5-state Potts model on the honeycomb lattice, with J₁, J₂, J₃ and J₄

The infinite honeycomb lattice consists of the integer points (x, y) with x − y not divisible by 3, with metric R² = x² + xy + y². Each site has one of 5 colours s, and H = Σ J δ(sᵢ, sⱼ), counting each pair once, with couplings labelled by symmetry class.

class | R² | example | pairs per site
1 | 1 | (1,0) to (0,1) | 3/2
2 | 3 | (2,0) to (0,1) | 3
3 | 4 | (−1,0) to (1,0) | 3/2
4 | 7 | (−2,0) to (0,1) | 3

Bound the ground-state energy per site, E₀, for (J₁, J₂, J₃, J₄) = (−3, 1, −1, 1), (8, 9, 5, −8), (6, 4, −3, −2), (6, 3, 1, −1), (5, 2, 1, −1) and (12, 7, 4, 1).

With spatial averages P = ⟨δ(sᵢ, sⱼ)⟩, the energy per site is E = (3/2)J₁P₁ + 3J₂P₂ + (3/2)J₃P₃ + 3J₄P₄. An inequality that holds in every state of a small cluster can be averaged over all the cluster's symmetry images. That makes it a linear constraint on these moments in any configuration, periodic or not. Below, a, b, c, … are the values on a cluster's sites, in order, and brackets give the classes of their pairs. Each step adds a constraint that the last optimum violates, and minimizes E again. The steps were picked from a wider search, with the final certificate known.

For (−3, 1, −1, 1), E = −(9/2)P₁ + 3P₂ − (3/2)P₃ + 3P₄. Term by term, E ≥ −6 at the moments (P₁, P₂, P₃, P₄) = (1, 0, 1, 0).
On the triangle a (1,0), b (2,0), c (0,1) [ab, ac in class 1; bc in 2], weights −1, 1, 1 give ⟨Σ N²⟩ = 3 − 4P₁ + 2P₂ ≥ 1, or L₁ = 1 − 2P₁ + P₂ ≥ 0. Here N is the total weight of the sites of one colour, and 5 integers with a given sum have the least Σ N² when as equal as possible. It was −1 at the last optimum; now linear programming gives E ≥ −15/4 at (1/2, 0, 1, 0).
On the right triangle a (−1,0), b (1,0), c (0,1) [bc in 1; ac in 2; ab in 3], weights 1, −1, 1 give ⟨Σ N²⟩ = 3 − 2P₁ + 2P₂ − 2P₃ ≥ 1, or L₂ = 1 − P₁ + P₂ − P₃ ≥ 0. It was −1/2; now E ≥ −3 at (1, 1, 1, 0).
On a (1,0), b (2,0), c (3,1), d (0,2) [ab in 1; ad, bc in 2; bd in 3; ac, cd in 4], weights 1, −1, 1, 1 give ⟨Σ N²⟩ = 4 − 2P₁ − 2P₃ + 4P₄ ≥ 1+1, or L₃ = 1 − P₁ − P₃ + 2P₄ ≥ 0. It was −1, but (1/2, 0, 1/2, 0) still reaches −3.
On the centred triangle a (1,−1), b (1,0), c (2,0), d (0,1) [ab, bc, bd in 1; ac, ad, cd in 2], weights 1, −1, 1, 1 give ⟨Σ N²⟩ = 4 − 6P₁ + 6P₂ ≥ 1+1, or L₄ = 1 − 3P₁ + 3P₂ ≥ 0. It was −1/2; now E ≥ −5/2 at (2/3, 1/3, 2/3, 1/6).
The certificate is E + 5/2 = (3/2)L₃ + L₄, in which no term is negative. From above, a search of periodic cells suggests colour 1 at (0,−1), (1,−1), (−1,0), (1,0), (−1,1), (0,1); colour 2 at (5,0), (5,1), (0,2), (1,2), (1,3), (0,4); otherwise colour 3, with periods (3,3), (−3,6) (18-site 3×3 cell). Per cell 18 of 27, 18 of 54, 9 of 27 and 0 of 54 pairs are alike, and the moments are (2/3, 1/3, 1/3, 0), so E₀ = −5/2.
Relative to the ordering energy (a uniformly random configuration’s energy minus this one’s), 5/2, the gap went 140%, 50%, 20%, 20%, 0, and dropping one constraint reopens it to 20% (L₃) or 20% (L₄). The simpler choice of colour 1 where 4x − y ≡ 1, 17 mod 21; colour 2 for 8, 13, 14; colour 3 for 2, 7, 19; colour 4 for 10, 11, 16; otherwise colour 5 (14-site √7×√7 cell) has moments (3/7, 2/21, 0, 0), so the certificate's nonzero term is L₃ = 4/7, and it lies (3/2)·(4/7) = 6/7 above the lower bound.

For (8, 9, 5, −8), E = 12P₁ + 27P₂ + (15/2)P₃ − 24P₄. With L₁ to L₄, E ≥ −24 at (0, 0, 0, 1).
On (1,0), (3,1), (0,2) [ac in 2; ab, bc in 4], weights 1, −1, 1 give ⟨Σ N²⟩ = 3 + 2P₂ − 4P₄ ≥ 1, or L₅ = 1 + P₂ − 2P₄ ≥ 0. It was −1; now E ≥ −12 at (0, 0, 0, 1/2).
On the regular hexagon a (1,0), b (2,0), c (0,1), d (2,1), e (0,2), f (1,2) [ab, ac, bd, ce, df, ef in 1; ad, ae, bc, bf, cf, de in 2; af, be, cd in 3], unit weights give ⟨Σ N²⟩ = 6 + 12P₁ + 12P₂ + 6P₃ ≥ 4+1+1+1+1, or L₆ = −1 + 6P₁ + 6P₂ + 3P₃ ≥ 0. It was −1; now E ≥ −10 at (1/6, 0, 0, 1/2).
On a (0,−1), b (1,0), c (2,0), d (−1,1) [bc in 1; ab, ad, bd in 2; ac, cd in 4], weights 1, 1, −1, 1 give ⟨Σ N²⟩ = 4 − 2P₁ + 6P₂ − 4P₄ ≥ 1+1, or L₇ = 1 − P₁ + 3P₂ − 2P₄ ≥ 0. It was −1/6; now E ≥ −59/6 at (1/9, 1/18, 0, 19/36).
The certificate is E + 59/6 = 11L₅ + (13/6)L₆ + L₇ + P₃. Take colour 1 where 4x − y ≡ 1, 8 mod 18; colour 2 for 5, 16; colour 3 for 7, 14; colour 4 for 2, 13; otherwise colour 5 (12-site cell). Per cell 2 of 18, 2 of 36, 0 of 18 and 19 of 36 pairs are alike, which matches the optimum, so E₀ = −59/6.
Relative to the ordering energy, 9/2 + 59/6 = 43/3, the gap went 99%, 15%, 1.2%, 0, and dropping one constraint reopens it to 36% (L₅), 15% (L₆) or 1.2% (L₇). For general couplings the multipliers are (J₁ − 2J₂ − 4J₄)/2 on L₅, (2J₁ + 2J₂ + J₄)/12 on L₆, (2J₂ + J₄ − J₁)/2 on L₇ and (6J₃ − 2J₁ − 2J₂ − J₄)/4 on P₃. Varying J₄ alone, the proof holds for −10 ≤ J₄ ≤ −4.

For (6, 4, −3, −2), E = 9P₁ + 12P₂ − (9/2)P₃ − 6P₄. With L₁ to L₇, E ≥ −15/2 at (0, 0, 1, 1/2).
On (−1,0), (1,0), (0,2) [bc in 2; ab in 3; ac in 4], weights −1, 1, 1 give ⟨Σ N²⟩ = 3 + 2P₂ − 2P₃ − 2P₄ ≥ 1, or L₈ = 1 + P₂ − P₃ − P₄ ≥ 0. It was −1/2; now E ≥ −21/4 at (0, 0, 1/2, 1/2).
On a (1,0), b (0,1), c (3,1), d (0,2) [ab, bd in 1; ad in 2; ac, cd in 4; bc in a further class 5, with R² = 9], weights 1, 1, −1, 1 give ⟨Σ N²⟩ = 4 + 4P₁ + 2P₂ − 4P₄ − 2P₅ ≥ 1+1, or 1 + 2P₁ + P₂ − 2P₄ − P₅ ≥ 0. On a (1,−1), b (−1,0), c (2,0), d (0,2) [ab, ac in 2; cd in 3; ad, bd in 4; bc in 5], weights 1, 1, 1, −1 give ⟨Σ N²⟩ = 4 + 4P₂ − 2P₃ − 4P₄ + 2P₅ ≥ 1+1, or 1 + 2P₂ − P₃ − 2P₄ + P₅ ≥ 0. Adding these two cancels P₅ and leaves L₉ = 2 + 2P₁ + 3P₂ − P₃ − 4P₄ ≥ 0. It was −1/2; now E ≥ −5 at (0, 0, 2/3, 1/3).
The certificate is E + 5 = 4L₈ + (1/2)L₉ + 8P₁ + (13/2)P₂. Take colour 1 where 4x − y ≡ 1, 11 mod 12; colour 2 for 8, 10; colour 3 for 2, 4; otherwise colour 4 (8-site cell). Per cell 0 of 12, 0 of 24, 8 of 12 and 8 of 24 pairs are alike, which matches the optimum, so E₀ = −5.
Relative to the ordering energy, 21/10 + 5 = 71/10, the gap went 35%, 3.5%, 0, and dropping one constraint reopens it to 14% (L₈) or 3.5% (L₉). As P₄ = 1/3 + (1/3)L₈ − (1/3)L₉ + (2/3)P₁ + (2/3)P₂, any configuration within ε of E₀ has 1/3 − (2/3)ε ≤ P₄ ≤ 1/3 + (4/39)ε.

For (6, 3, 1, −1), E = 9P₁ + 9P₂ + (3/2)P₃ − 3P₄. With L₁ to L₉, E ≥ −3/4 at (0, 0, 1/3, 5/12).
The certificate is E + 3/4 = (3/4)L₆ + (3/4)L₉ + 3P₁ + (9/4)P₂. Take colour 1 where 7x − y ≡ 1, 4, 14, 17 mod 30; colour 2 for 13, 16, 26, 29; colour 3 for 2, 5, 19, 22; colour 4 for 8, 11, 25, 28; otherwise colour 5 (20-site cell). Per cell 0 of 30, 0 of 60, 10 of 30 and 25 of 60 pairs are alike, which matches the optimum, so E₀ = −3/4.
Relative to the ordering energy, 33/10 + 3/4 = 81/20, dropping one constraint reopens the gap to 19% (L₆) or 6.2% (L₉). For general couplings the multipliers are (2J₃ − J₄)/4 on L₆, −3J₄/4 on L₉, (3J₁ − 6J₃ + 6J₄)/2 on P₁ and (12J₂ − 12J₃ + 15J₄)/4 on P₂. Varying J₄ alone, the proof holds for −8/5 ≤ J₄ ≤ 0. Below −8/5 the structure is beaten by colour 1 where 4x − y ≡ 1, 8 mod 18; colour 2 for 10, 17; colour 3 for 5, 16; colour 4 for 7, 14; otherwise colour 5 (12-site cell), with moments (0, 1/9, 1/9, 5/9). Above 0 it is beaten by colour 1 where 10x − y ≡ 1, 4, 26, 29 mod 30; colour 2 for 8, 11, 13, 16; colour 3 for 2, 5, 7, 10; colour 4 for 20, 23, 25, 28; otherwise colour 5 (20-site cell), with moments (0, 0, 1/3, 1/6).

For (5, 2, 1, −1), E = (15/2)P₁ + 6P₂ + (3/2)P₃ − 3P₄. With L₁ to L₉, E ≥ −5/6 at (0, 1/9, 1/9, 5/9).
The certificate is E + 5/6 = (1/2)L₅ + (2/3)L₆ + (1/2)L₉ + (5/2)P₁. Take colour 1 where 4x − y ≡ 1, 8 mod 18; colour 2 for 10, 17; colour 3 for 5, 16; colour 4 for 7, 14; otherwise colour 5 (12-site cell). Per cell 0 of 18, 4 of 36, 2 of 18 and 20 of 36 pairs are alike, which matches the optimum, so E₀ = −5/6.
Relative to the ordering energy, 12/5 + 5/6 = 97/30, dropping one constraint reopens the gap to 1.3% (L₅), 21% (L₆) or 5.2% (L₉). As P₂ = 1/9 − (2/3)L₅ + (1/9)L₆ + (1/3)L₉ − (4/3)P₁, any configuration within ε of E₀ has 1/9 − (4/3)ε ≤ P₂ ≤ 1/9 + (2/3)ε.

For (12, 7, 4, 1), E = 18P₁ + 21P₂ + 6P₃ + 3P₄. With L₁ to L₉, E ≥ 2 at (0, 0, 1/3, 0).
On a (1,−1), b (1,0), c (2,0), d (−1,1), e (0,1), f (0,2) [ab, bc, be, de, ef in 1; ac, ae, bd, bf, ce, df in 2; ad, cf in 3; af, cd in 4], unit weights give ⟨Σ N²⟩ = 6 + 10P₁ + 12P₂ + 4P₃ + 4P₄ ≥ 4+1+1+1+1, or L₁₀ = −1 + 5P₁ + 6P₂ + 2P₃ + 2P₄ ≥ 0. It was −1/3; now E ≥ 5/2 at (0, 0, 1/3, 1/6).
The certificate is E − 5/2 = L₆ + (3/2)L₁₀ + (9/2)P₁ + 6P₂. Take colour 1 where 10x − y ≡ 1, 4, 26, 29 mod 30; colour 2 for 8, 11, 13, 16; colour 3 for 2, 5, 7, 10; colour 4 for 20, 23, 25, 28; otherwise colour 5 (20-site cell). Per cell 0 of 30, 0 of 60, 10 of 30 and 10 of 60 pairs are alike, which matches the optimum, so E₀ = 5/2.
Relative to the ordering energy, 48/5 − 5/2 = 71/10, the gap went 7.0%, 0, and dropping one constraint reopens it to 14% (L₆) or 7.0% (L₁₀). The simpler choice of colour 1 at (0,1), (0,4); colour 2 at (−1,0), (2,0); colour 3 at (−1,1), (2,1); colour 4 at (0,−1), (1,0), (1,2); otherwise colour 5, with periods (3,−3), (3,3) (12-site cell) has moments (0, 1/18, 2/9, 1/9), so the certificate's nonzero term is P₂ = 1/18, and it lies 6·(1/18) = 1/3 above the lower bound.

The searches whose results were kept took 0.6 s.